Lattice gas on the strained honeycomb lattice, with a hard core, V₄, V₄′ and V₅

The infinite strained honeycomb lattice has sites (0,0), (0,2), repeated with periods (1,3) and (−1,3), with metric R² = 4x² + y². Each site has an occupation n = 0 or 1, and H = Σ V nᵢnⱼ, counting each pair once, with couplings labelled by symmetry class. No two particles may form a pair of class 1, 2 or 3.

class | R² | example | pairs per site
1 | 4 | (0,0) to (0,2) | 1/2
2 | 5 | (1,−1) to (0,0) | 1
3 | 13 | (0,0) to (1,3) | 2
4 | 16 | (0,0) to (2,0) | 1
4′ | 16 | (0,−4) to (0,0) | 1/2
5 | 20 | (0,0) to (2,2) | 1

Bound the least energy per site E₀ at each density θ from 0 to close packing, for (V₄, V₄′, V₅) = (3, −1, 2), (5, 1, 3), (3, 2, 3) and (4, 4, 3).

With spatial averages θ = ⟨n⟩ and P = ⟨nᵢnⱼ⟩, the energy per site is E = V₄P₄ + (1/2)V₄′P₄′ + V₅P₅. An inequality that holds in every state of a small cluster can be averaged over all the cluster's symmetry images. That makes it a linear constraint on these moments in any configuration, periodic or not. Below, a, b, c, … are the values on a cluster's sites, in order, and brackets give the classes of their pairs. Coexisting domains of two structures attain the chord between their points (θ, E). Kanamori's method proves a chord to be E₀ by writing E minus the chord as a sum of nonnegative terms.

For (3, −1, 2), E = 3P₄ − (1/2)P₄′ + 2P₅. A search of periodic cells suggests these structures, with moments (θ, P₄, P₄′, P₅):
I: the empty lattice; (0, 0, 0, 0); E = 0
II: particles only where 3x − 2y ≡ 0, 8 mod 15 (10-site cell); (1/5, 0, 1/5, 0); E = −1/10
III: particles only where 3x + 5y ≡ 0, 4 mod 24 (8-site cell); (1/4, 0, 1/4, 1/8); E = 1/8
IV: particles only where y ≡ 0, 5 mod 9 (6-site cell); (1/3, 1/3, 1/3, 0); E = 5/6

On the pair a (0,−4), b (0,0) [in class 4′], L₁ = ⟨a(1−b)⟩ = θ − P₄′ ≥ 0.
Chord I–II is exact, as E + (1/2)θ = (1/2)L₁ + 3P₄ + 2P₅ ≥ 0.
On the 5-site cluster a (1,−1), b (0,0), c (2,0), d (0,2), e (2,2) [ab, ac, ad, ae, bd, ce excluded; bc, de in class 4; be, cd in 5], the integer N = a+b+c+d+e has ⟨N⟩ = 5θ and ⟨N²⟩ = 5θ + 4P₄ + 4P₅, so (N−1)(N−2) ≥ 0 gives L₂ = 1 − 5θ + 2P₄ + 2P₅ ≥ 0.
Chord II–III is exact, as E − ((9/2)θ − 1) = (1/2)L₁ + L₂ + P₄ ≥ 0.
On a (−1,−1), b (1,−1), c (0,0), d (0,2) [ac, ad, bc, bd, cd excluded; ab in 4], N = a+b+c+d has ⟨N⟩ = 4θ and ⟨N²⟩ = 4θ + 2P₄, so (N−1)(N−2) ≥ 0 gives L₃ = 1 − 4θ + P₄ ≥ 0.
Chord III–IV is exact, as E − ((17/2)θ − 2) = (1/2)L₁ + L₂ + L₃ ≥ 0.
On (0,0), (2,0), (0,2) [ac excluded; ab in 4; bc in 5], (a−b+c)(a−b+c−1) ≥ 0 gives L₄ = θ − P₄ − P₅ ≥ 0.
Also 1/3 − θ = (1/3)L₃ + (1/3)L₄ + (1/3)P₅, so IV is close-packed.

So at chemical potential μ the ground state has θ = 1/5 for −1/2 < μ < 9/2 and θ = 1/4 for 9/2 < μ < 17/2. A linear program at fixed θ also bounds E₀, starting from the range that the one-site moment leaves each term alone (Fréchet's inequalities). The table gives its bound at the θ of II, III and IV as larger clusters are admitted, and the worst gap there, relative to |E| = 5/6 of IV.

θ | 1/5 | 1/4 | 1/3 | gap
each term alone (Fréchet) | −1/10 | −1/8 | −1/6 | 120%
plus L on ≤ 3 sites | −1/10 | −1/8 | −1/6 | 120%
plus L on ≤ 4 sites | −1/10 | −1/8 | 5/6 | 30%
plus L on ≤ 5 sites | −1/10 | 1/8 | 5/6 | 0

For (5, 1, 3), E = 5P₄ + (1/2)P₄′ + 3P₅. The candidates are:
I: θ = 0, E = 0
V: particles only at (0,2), with periods (0,6), (3,3) (6-site cell); (1/6, 0, 0, 0); E = 0
II: θ = 1/5, E = 1/10
III: θ = 1/4, E = 1/2
IV: θ = 1/3, E = 11/6

Chord I–V is exact, as E = 5P₄ + (1/2)P₄′ + 3P₅ ≥ 0.
On a (1,−1), b (0,0), c (2,0), d (0,2), e (2,2), f (1,3) [ab, ac, ad, ae, bd, bf, ce, cf, df, ef excluded; bc, de in 4; af in 4′; be, cd in 5], N = a+b+c+d+e+f has ⟨N⟩ = 6θ and ⟨N²⟩ = 6θ + 4P₄ + 2P₄′ + 4P₅, so (N−1)(N−2) ≥ 0 gives L₅ = 1 − 6θ + 2P₄ + P₄′ + 2P₅ ≥ 0.
Chord V–II is exact, as E − (3θ − 1/2) = (1/2)L₅ + 4P₄ + 2P₅ ≥ 0.
Chord II–III is exact, as E − (8θ − 3/2) = L₁ + (3/2)L₅ + 2P₄ ≥ 0.
Chord III–IV is exact, as E − (16θ − 7/2) = L₁ + 2L₃ + (3/2)L₅ ≥ 0.
So θ = 1/6 for 0 < μ < 3, θ = 1/5 for 3 < μ < 8 and θ = 1/4 for 8 < μ < 16. At θ = 1/3 the linear program's bound, with Fréchet's inequalities always kept, drops from 11/6 to 7/6 without L₃ and 5/3 without L₅. No other single L matters there.

For (3, 2, 3), E = 3P₄ + P₄′ + 3P₅. The candidates are:
I: θ = 0, E = 0
V: θ = 1/6, E = 0
II: θ = 1/5, E = 1/5
IV: θ = 1/3, E = 4/3

Chord I–V is exact, as E = 3P₄ + P₄′ + 3P₅ ≥ 0.
Chord V–II is exact, as E − (6θ − 1) = L₅ + P₄ + P₅ ≥ 0.
Chord II–IV is exact, as E − ((17/2)θ − 3/2) = (1/2)L₁ + (3/2)L₅ ≥ 0.
So θ = 1/6 for 0 < μ < 6 and θ = 1/5 for 6 < μ < 17/2. At θ = 1/3 the linear program's bound drops from 4/3 to 1 without L₅. No other single L matters there.

For (4, 4, 3), E = 4P₄ + 2P₄′ + 3P₅. The candidates are:
I: θ = 0, E = 0
V: θ = 1/6, E = 0
VI: particles only where 3x + 2y ≡ 0, 10 mod 12 (8-site cell); (1/4, 0, 0, 1/4); E = 3/4
IV: θ = 1/3, E = 2

Chord I–V is exact, as E = 4P₄ + 2P₄′ + 3P₅ ≥ 0.
Chord V–VI is exact, as E − (9θ − 3/2) = (3/2)L₅ + P₄ + (1/2)P₄′ ≥ 0.
Chord VI–IV is exact, as E − (15θ − 3) = L₃ + L₄ + 2L₅ ≥ 0.
So θ = 1/6 for 0 < μ < 9 and θ = 1/4 for 9 < μ < 15. At θ = 1/3 the linear program's bound drops from 2 to 5/3 without L₃, 11/6 without L₄ and 4/3 without L₅. No other single L matters there.

The searches whose results were kept took 0.02 s, with candidate clusters and inequalities already listed.